A moment hierarchy for spins 3/2 on a 10-site fragment of the face-centred cubic lattice

All 10 sites have spin s = 3/2. H = Σ J Sᵢ·Sⱼ over 15 bonds:
J = 1 on 1–3, 1–4, 2–7, 2–8, 3–4, 3–5, 3–9, 4–6, 4–9, 5–6, 5–7, 6–8, 7–8, 7–10, 8–10
It has 1,048,576 states and 16 site symmetries. Enclose its ground-state energy E₀.

Bounds are rounded outwards (lower ones down, upper ones up). Gaps and percentages come from the printed bounds.

Luttinger–Tisza. As a matrix, J + diag(μ) ⪰ 0 for μ = 1.46 on {1,2,9,10}, 2.33 on {3,4,7,8} and 2.52 on {5,6}. Then H + ½Σ μSᵢ² is a sum of squares, and E₀ ≥ −½Σ μ s(s+1) = −½(4×1.46×3.75 + 4×2.33×3.75 + 2×2.52×3.75) ≥ −37.875. With s² instead, unentangled states have ⟨H⟩ ≥ −22.725.

Or split H into solvable pieces and their symmetry images, and add up the minima. S(A) sums the spins on the sites A:
  0.5 S₃·S(1,5,9) ≥ −0.5×(3/2)×(9/2 + 1) = −4.125; likewise S₄·S(1,6,9), S₇·S(2,5,10) and S₈·S(2,6,10)
  0.5 S₅·S(3,6,7) ≥ −0.5×(3/2)×(9/2 + 1) = −4.125; likewise S₆·S(4,5,8)
  0.25 S(1,3,4)² ≥ 0.25×(1/2)×(3/2) = 0.1875; likewise S(2,7,8)², S(3,4,9)² and S(7,8,10)²
Pairs in several pieces get their full J: 2×0.5 = 1 on 1–3, 3–4, 3–5, 5–6 (and pairs equivalent by symmetry). Subtract the squares' s(s+1) terms, 3×3.75 = 11.25. So E₀ ≥ −4×4.125 − 2×4.125 + 4×0.1875 − 11.25 = −35.25. Luttinger–Tisza's optimum would make 0.5 S₅·S(3,6,7) ≈ −4.71, below its minimum.

From above, couple spins of sizes a and b to c (a ⊗ b → c), step by step. In a coupled state Sᵢ acts as gᵢS(A) (projection theorem), with g = 1 at first. Joining A to B adds the energy K times the product S(A)·S(B), where K = Σ J gᵢgⱼ over the bonds between them:
  Align S(1,9) to 3: g = 1/2.
  Align S(2,6,10) to 9/2: g = 1/3.
  Align S(3,7) to 3: g = 1/2.
  S(2,6,10) with S₈, 9/2 ⊗ 3/2 → 3: product (12 − 24.75 − 3.75)/2 = −8.25, K = 3×1×(1/3) = 1, energy −8.25; g scales by (24.75 − 8.25)/12 = 11/8 and −3/8.
  S(3,7) with S₅, 3 ⊗ 3/2 → 3/2: product (3.75 − 12 − 3.75)/2 = −6, K = 2×1×(1/2) = 1, energy −6; g scales by (12 − 6)/3.75 = 8/5 and −3/5.
  S(1,9) with S(2,6,8,10), 3 ⊗ 3 → 6: product (42 − 12 − 12)/2 = 9, K = 0, energy 0; g scales by 1/2 and 1/2.
  S(1,2,6,8,9,10) with S(3,5,7), 6 ⊗ 3/2 → 9/2: product (24.75 − 42 − 3.75)/2 = −10.5, K = 2×1×(1/4)×(4/5) + 2×1×(11/48)×(4/5) + 1×(−3/5)×(11/48) + 1×(−3/16)×(4/5) = 23/48, energy −161/32; g scales by (42 − 10.5)/24.75 = 14/11 and −3/11.
  S(1,2,3,5…10) with S₄, 9/2 ⊗ 3/2 → 3: product (12 − 24.75 − 3.75)/2 = −8.25, K = 2×1×(7/22) + 1×(−12/55) + 1×(7/24) = 937/1320, energy −937/160.
So E₀ ≤ −8.25 − 6 − 161/32 − 937/160 = −25.1375, with S = 3.

Matrix-product states of spin 2 keeping 10, 30 and 71 multiplets (0.7 s) certify E₀ ≤ −28.254, −28.318 and −28.318. From below, minimize ⟨H⟩ over moments that obey ⟨O†O⟩ ≥ 0 for O in a growing span of operators, and two commutator conditions that any ground state meets. Quadratics are Sᵢ·Sⱼ, Sᵢ×Sⱼ and the symmetric traceless tensors SᵢᵃSⱼᵇ (also with i = j). Gaps are relative to the best trial energy, −28.318:
  the identity and the 10 spins, which is Luttinger–Tisza with the best μ (11 moments, <0.1 s): E₀ ≥ −37.737, gap 33%
  + quadratics on the 15 bonds (81 moments, <0.1 s): E₀ ≥ −29.865, gap 5.5%
  + quadratics on 31 pairs within distance 2 (151 moments, 0.1 s): E₀ ≥ −29.118, gap 2.8%
  + quadratics on all 45 pairs (164 moments, 0.2 s): E₀ ≥ −29.002, gap 2.4%
  + ⟨[H, Sᵢ·Sⱼ×Sₖ]⟩ = 0 (164 moments, 0.1 s): E₀ ≥ −28.941, gap 2.2%
  + ⟨[O†, [H, O]]⟩ ≥ 0 (164 moments, 0.5 s): E₀ ≥ −28.902, gap 2.1%
  + Sᵢ(Sⱼ·Sₖ) and Sᵢ·Sⱼ×Sₖ on connected sites (657 moments, 2 s): E₀ ≥ −28.556, gap 0.84%
So −2.8556 ≤ E₀/10 ≤ −2.8318. Entanglement gains at least −22.725 + 28.318 = 5.593, and the enclosure's width, 0.238, is 4.3% of that.

The quadratics gain 8.735 in reaching −29.002. That bound falls to −29.965 (11% of the gain lost) without Sᵢ·Sⱼ, falls to −34.658 (65% of the gain lost) without Sᵢ×Sⱼ and falls to −29.021 (under 1% of the gain lost) without the tensors.

Uncertified mean ⟨Sᵢ·Sⱼ⟩ in the last relaxation (trial state in brackets), for 41 of the 45 pairs:
  distance 1: −2.25 (−2.37) on 8 pairs like 1–3, 0.49 (0.79) on 2 pairs like 3–4, −2.42 (−2.17) on 4 pairs like 3–5, −1.85 (−2.27) on 5–6
  distance 2: 0.86 (0.67) on 8 pairs like 1–5, 2.25 (2.25) on 2 pairs like 1–9, 0.58 (0.63) on 4 pairs like 3–6
  distance 3: −1.25 (−1.24) on 8 pairs like 1–7
  distance 4: 1.63 (1.53) on 4 pairs like 1–2
The pieces' gap of 24% arises as the trial state's unrounded correlations give 0.5 S₃·S(1,5,9) ≈ −3.45 against −4.125, 0.5 S₅·S(3,6,7) ≈ −3.30 against −4.125 and 0.25 S(1,3,4)² ≈ 0.84 against 0.1875.

With ⟨H⟩ at most the trial energy, quadratics and commutators certify that in any ground state ⟨Sᵢ·Sⱼ⟩, averaged over the 2 pairs like 3–4, is in [−0.81, 1.34], which leaves its sign open. Likewise 1.8 ≤ S(S+1) ≤ 16.1, so the total spin is between 1 and 3.